Ising model on the layered tetragonal lattice, with J₁, J₂, J₄ and Y

The infinite layered tetragonal lattice consists of the integer points (x, y, z), with metric R² = 2x² + 2y² + 3z². Each site has a spin σ = ±1, and H = Σ J σᵢσⱼ + Σ Y σᵢσⱼσₖσₗ, counting each pair once, with couplings labelled by symmetry class. Y acts on every image of the square (0,0,0), (1,0,0), (0,1,0), (1,1,0) (1 per site).

class | R² | example | pairs per site
1 | 2 | (0,0,0) to (1,0,0) | 2
2 | 3 | (0,0,0) to (0,0,1) | 1
4 | 5 | (0,0,0) to (1,0,1) | 4

Bound the ground-state energy per site, E₀, for (J₁, J₂, J₄, Y) = (−3, −1, 1, 1), (5, −2, −1, 1) and (3, 1, 2, 1).

With spatial averages C = ⟨σᵢσⱼ⟩ and U = ⟨σᵢσⱼσₖσₗ⟩, the energy per site is E = 2J₁C₁ + J₂C₂ + 4J₄C₄ + YU. An inequality that holds in every state of a small cluster can be averaged over all the cluster's symmetry images. That makes it a linear constraint on these moments in any configuration, periodic or not. Below, a, b, c, … are the values on a cluster's sites, in order, and brackets give the classes of their pairs. Each step adds a constraint that the last optimum violates, and minimizes E again. The steps were picked from a wider search, with the final certificate known.

For (−3, −1, 1, 1), E = −6C₁ − C₂ + 4C₄ + U. Term by term, E ≥ −12 at the moments (C₁, C₂, C₄, U) = (1, 1, −1, −1).
On the right triangle a (0,0,0), b (1,0,0), c (0,0,1) [ab in class 1; ac in 2; bc in 4], ⟨(b+c−a)²⟩ = 3 − 2C₁ − 2C₂ + 2C₄ ≥ 1, as the sum is odd, so L₁ = 1 − C₁ − C₂ + C₄ ≥ 0. It was −2 at the last optimum; now linear programming gives E ≥ −10 at (1, −1, −1, −1).
On the square a (0,0,0), b (1,0,0), c (0,1,0), d (1,1,0), add these lines, whose means follow the arrows:
  −(ab + ac + bd + cd) → −4C₁
  2abcd → 2U
Over 2⁴ states the least sum is −2, so L₂ = 1 − 2C₁ + U ≥ 0. It was −2; now E ≥ −8 at (1, −1, −1, 1).
The certificate is E + 8 = L₁ + L₂ + 3(1 − C₁) + 3(1 + C₄), in which no term is negative. From above, a search of periodic cells suggests σ = −1 only where z ≡ 0 mod 2 (2-site cell). Per cell 0 of 4, 2 of 2 and 8 of 8 pairs are antiparallel, which matches the optimum, so E₀ = −8.
Relative to the ordering energy (a uniformly random configuration’s energy minus this one’s), 8, the gap went 50%, 25%, 0, and dropping one constraint reopens it to 25% (L₁) or 25% (L₂). As C₂ = −1 − L₁ + (1 − C₁) + (1 + C₄), and C₂ ≥ −1 always, any configuration within ε of E₀ has −1 ≤ C₂ ≤ −1 + (1/3)ε.

For (5, −2, −1, 1), E = 10C₁ − 2C₂ − 4C₄ + U. With L₁ and L₂, E ≥ −17 at (−1, 1, 1, −1).
On the sites of L₁, (a+b−c)² ≥ 1 gives L₃ = 1 + C₁ − C₂ − C₄ ≥ 0. It was −2; now E ≥ −13 at (−1, −1, 1, −1).
On the sites of L₂, add:
  ab + ac + bd + cd → 4C₁
  2abcd → 2U
Over 2⁴ states the least sum is −2, so L₄ = 1 + 2C₁ + U ≥ 0. It was −2; now E ≥ −11 at (−1, −1, 1, 1).
The certificate is E + 11 = 2L₃ + L₄ + 6(1 + C₁) + 2(1 − C₄). Take σ = −1 only where x + y + z ≡ 0 mod 2 (2-site cell). Per cell 4 of 4, 2 of 2 and 0 of 8 pairs are antiparallel, which matches the optimum, so E₀ = −11.
Relative to the ordering energy, 11, the gap went 55%, 18%, 0, and dropping one constraint reopens it to 36% (L₃) or 18% (L₄). For general couplings the multipliers are −J₂ on L₃, Y on L₄, 2J₁ + J₂ − 2Y on (1 + C₁) and J₂ − 4J₄ on (1 − C₄). Varying J₄ alone, the proof holds for J₄ ≤ −1/2. Above −1/2 the structure is beaten by σ = −1 only where x + y ≡ 0 mod 2 (2-site cell), with moments (−1, 1, −1, 1).

For (3, 1, 2, 1), E = 6C₁ + C₂ + 8C₄ + U. With L₁ to L₄, E ≥ −14 at (−1, −1, −1, 1).
On the sites of L₁, (a+b+c)² ≥ 1 gives L₅ = 1 + C₁ + C₂ + C₄ ≥ 0. It was −2; now E ≥ −12 at (−1, 1, −1, 1).
The certificate is E + 12 = L₄ + L₅ + 3(1 + C₁) + 7(1 + C₄). Take σ = −1 only where x + y ≡ 0 mod 2 (2-site cell). Per cell 4 of 4, 0 of 2 and 8 of 8 pairs are antiparallel, which matches the optimum, so E₀ = −12.
Relative to the ordering energy, 12, the gap went 17%, 0, and dropping one constraint reopens it to 17% (L₄) or 17% (L₅). The simpler choice of σ = +1 everywhere has moments (1, 1, 1, 1), so the certificate's nonzero terms are L₄ = 4, L₅ = 4, 1 + C₁ = 2 and 1 + C₄ = 2, and it lies 4 + 4 + 3·2 + 7·2 = 28 above the lower bound.

The searches whose results were kept took 0.5 s.